The critical coupling of a confined well in two dimensions

A particle in two dimensions is kept in r < 1, with ∂ψ/∂n = −4ψ at r = 1. It has H = p² − λv, with ħ = 1 and v = (1 − r)². Enclose the coupling λ₁ above which it has a negative level.

Bounds are rounded outwards (lower ones down, upper ones up), and β is rounded up. Gaps and percentages come from the rounded numbers as printed.

The lowest state f is radial. Here ∇²f = f″ + f′/r, with weight r. The wall sets f′(1) = −4f(1). Let G invert f ↦ −∇²f; here Grⁿ = ((n + 6)/4 − rⁿ⁺²)/((n + 2)²). Then 1/λ₁ is the top eigenvalue of the positive Birman–Schwinger operator K = Gv. The trace of K is (Gv)(0) = 3/8 − 7/18 + 1/8 = 1/9, so λ₁ ≥ 9.

For f > 0 and g = Kf, −∇²g = vf, so Barta's inequality and the Rayleigh quotient of g give inf f/g ≤ λ₁ ≤ ∫vfg/∫vg². Integrals use ∫rⁿ = 1/(n + 2) with the weight.

With f = 1, vf = 1 − 2r + r² and g = (1/144)h, where h = 16 − 36r² + 32r³ − 9r⁴.
  (16 − 36r² + 32r³ − 9r⁴)(f/g − 9) = 324r² − 288r³ + 81r⁴ = 81r²(r − 16/9)² + 68r² ≥ 0
  ∫vfh = 8 − 32/3 − 5 + 104/5 − 109/6 + 50/7 − 9/8 = 827/840
  ∫vh² = 128 − 512/3 − 224 + 3328/5 − 1096/3 − 3296/7 + 911 − 6224/9 + 581/2 − 738/11 + 27/4 = 171121/13860
So λ₁ ≥ 9 and λ₁ ≤ 144·(827/840)/(171121/13860) < 11.483.

By the trace, K's other eigenvalues are at most 1/9 − 171121/1964952 ≤ 0.025 = β. This f has ∫vf² = 1/2 − 2/3 + 1/4 = 1/12, and Temple's inequality for K gives λ₁ ≥ (∫vfg − β∫vf²)/(∫vg² − β∫vfg) = (827/120960 − 0.025·(1/12))/(171121/287400960 − 0.025·(827/120960)) > 11.198.

So 11.198 ≤ λ₁ ≤ 11.483, a gap of 2.5% of λ₁ itself. Numerically (uncertified) λ₁ ≈ 11.4080. On the same scale the lower bounds 9.000, 9.000 and 11.198 miss it by 21%, 21% and 1.8%, and the upper by 0.66%.